Ground-state bootstrap of a chain of quartic oscillators

On the whole of ℝ⁴, with ħ = 1, H = ½(p_x² + p_y² + p_z² + p_w²) + V and
  V = 0.5(x² + y² + z² + w²) + 0.5(x⁴ + y⁴ + z⁴ + w⁴) + 0.5[(x² − y²)² + (y² − z²)² + (z² − w²)²].
Bound the ground energy E₀ on both sides.

Bounds, including derived ones, are rounded outwards (lower ones down, upper ones up). Widths, growth factors and percentages come from the printed numbers, and keep two significant digits.

Expanded, V = x⁴ − x²y² + 1.5y⁴ − y²z² + 1.5z⁴ − z²w² + w⁴ + 0.5x² + 0.5y² + 0.5z² + 0.5w². The ground state is invariant under w → −w, z → −z, y → −y, x → −x and (x, y, z, w) → (w, z, y, x). The partial derivatives of V are
  V_x = 4x³ − 2xy² + x
  V_y = −2x²y + 6y³ − 2yz² + y
  V_z = −2y²z + 6z³ − 2zw² + z
  V_w = −2z²w + 4w³ + w
Stationarity, ⟨[H, O]⟩ = 0, gives
  O = xp_x: ⟨p_x²⟩ = 4⟨x⁴⟩ − 2⟨x²y²⟩ + ⟨x²⟩
  O = yp_y: ⟨p_y²⟩ = −2⟨x²y²⟩ + 6⟨y⁴⟩ − 2⟨y²z²⟩ + ⟨y²⟩
So E₀ = ⟨ε⟩, with ε = 3x⁴ − 3x²y² + 4.5y⁴ − 3y²z² + 4.5z⁴ − 3z²w² + 3w⁴ + x² + y² + z² + w².

Every state has ⟨O†O⟩ ≥ 0, and the ground state also has ⟨O†[H, O]⟩ ≥ 0, as O cannot lower its energy. For O = ∂_x + W, with a polynomial W, these are ⟨P⟩ ≥ 0 and ⟨N⟩ ≥ 0, where
  P = xV_x + W² − W_x, N = ½V_xx − 2WV_x + 0.5|∇W|², and likewise in the other variables.

From below:
  O = ∂_x + 1.3x: P₁ = 4x⁴ − 2x²y² + 2.69x² − 1.3
  O = ∂_y + 1.3y: P₂ = −2x²y² + 6y⁴ − 2y²z² + 2.69y² − 1.3
  O = ∂_z + 1.3z: P₃ = −2y²z² + 6z⁴ − 2z²w² + 2.69z² − 1.3
  O = ∂_w + 1.3w: P₄ = −2z²w² + 4w⁴ + 2.69w² − 1.3
  ε − 0.5P₁ − 0.5P₂ − 0.5P₃ − 0.5P₄ = x⁴ − x²y² + 1.5y⁴ − y²z² + 1.5z⁴ − z²w² + w⁴ − 0.345x² − 0.345y² − 0.345z² − 0.345w² + 2.6
This equals 2.33 + vᵀGv, where the positive pivots of G's Gaussian elimination show that it is a sum of squares:
  v = (w², z², y², x², 1), G = [1, −0.5, 0, 0, −0.1725; −0.5, 1.5, −0.5, 0, −0.1725; 0, −0.5, 1.5, −0.5, −0.1725; 0, 0, −0.5, 1, −0.1725; −0.1725, −0.1725, −0.1725, −0.1725, 0.27], pivots ≈ 1.0, 1.3, 1.3, 0.81, 0.032
Hence E₀ ≥ 2.33.

From above:
  O = ∂_x + 2.7x: N₅ = −21.6x⁴ + 10.8x²y² + 0.6x² − y² + 4.145
  O = ∂_y + 3.2y: N₆ = 12.8x²y² − 38.4y⁴ + 12.8y²z² − x² + 2.6y² − z² + 5.62
  O = ∂_z + 3.2z: N₇ = 12.8y²z² − 38.4z⁴ + 12.8z²w² − y² + 2.6z² − w² + 5.62
  O = ∂_w + 2.7w: N₈ = 10.8z²w² − 21.6w⁴ − z² + 0.6w² + 4.145
  −ε − 0.2N₅ − 0.2N₆ − 0.2N₇ − 0.2N₈ = 1.32x⁴ − 1.72x²y² + 3.18y⁴ − 2.12y²z² + 3.18z⁴ − 1.72z²w² + 1.32w⁴ − 0.92x² − 1.12y² − 1.12z² − 0.92w² − 3.906
This equals −5.24 + vᵀGv:
  v = (w², z², y², x², 1), G = [1.32, −0.86, 0, 0, −0.46; −0.86, 3.18, −1.06, 0, −0.56; 0, −1.06, 3.18, −0.86, −0.56; 0, 0, −0.86, 1.32, −0.46; −0.46, −0.56, −0.56, −0.46, 1.334], pivots ≈ 1.3, 2.6, 2.8, 1.1, 0.066
Hence E₀ ≤ 5.24.

Give weight 1 to x, y, z and w and weight 2 to each momentum. Both conditions, for all O up to a total weight, and stationarity, for products of two such O, form a semidefinite program in the moments. Its least and greatest ⟨H⟩ bound E₀, and its duals are checked exactly. The width between the bounds is relative to the zero-point energy, E₀ − min V ≈ 3.19.

constraints | free moments | lower | upper | width | seconds
⟨V⟩ with position moments only | 8 | 0 | none | — | 0.05
weight 2, without ⟨O†[H, O]⟩ ≥ 0 | 8 | 2.36 | none | — | 0.1
weight 2 (19 operators) | 8 | 2.36 | 5.07 | 0.85 | 0.1
weight 3 (55 operators) | 22 | 3.1788 | 3.282 | 0.032 | 0.5
weight 4 (140 operators) | 51 | 3.18749 | 3.1895 | 6.3×10⁻⁴ | 2
weight 5 (316 operators) | 109 | 3.1875916 | 3.1875986 | 2.2×10⁻⁶ | 7
weight 6 (660 operators) | 216 | 3.18759275 | 3.18759279 | 1.3×10⁻⁸ | 81

Trial states give E₀ ≤ 3.1923 (Hartree product) and E₀ ≤ 3.18759303 (15 oscillator states a variable). The bootstrap's upper bound passes the first at weight 4.

With constraints left out at weight 4, each bound's distance from the opposite end of the best interval, [3.18759275, 3.18759279], grows by the factor in brackets:

restriction | lower | upper
no O above weight 2 mixes variables | 3.138 (×480) | 3.31 (×64)
⟨O†O⟩ only without momenta | 2.52 (×6500) | 3.43 (×130)
⟨O†[H, O]⟩ ≥ 0 only to weight 3, stationarity kept | 3.1788 (×86) | 3.282 (×49)
⟨O†O⟩ only to weight 3 | 3.1795 (×79) | 3.220 (×17)
no O of weight 4 acts on x or w | 3.1834 (×41) | 3.236 (×25)

The same constraints bound other means. The further columns are uncertified.

mean of | certified at weight 4 | a loose optimum at weight 2, without ⟨O†[H, O]⟩ ≥ 0 | Hartree product state
x² | [0.27160, 0.27229] | 0.38 | 0.27
y² | [0.25249, 0.25347] | 0.38 | 0.25
x²y² | [0.07196, 0.07259] | 0.14 | 0.068
y²w² | [0.06862, 0.06939] | 0.14 | 0.068
x⁴ | [0.20220, 0.20252] | 0.14 | 0.20
p_x² | [0.93648, 0.93722] | 0.66 | 0.94

The covariance of x² and y² is in [0.0029, 0.0041], so they are correlated. A Gaussian with variances 0.26, 0.24, 0.24 and 0.26 gives E₀ ≤ 3.2449, above the best upper bound by 1.8% of the zero-point energy. The harmonic approximation min V + ½Σω, with min V ≈ 0 and ω ≈ 1, 1, 1, 1, gives 2, which is provably too low.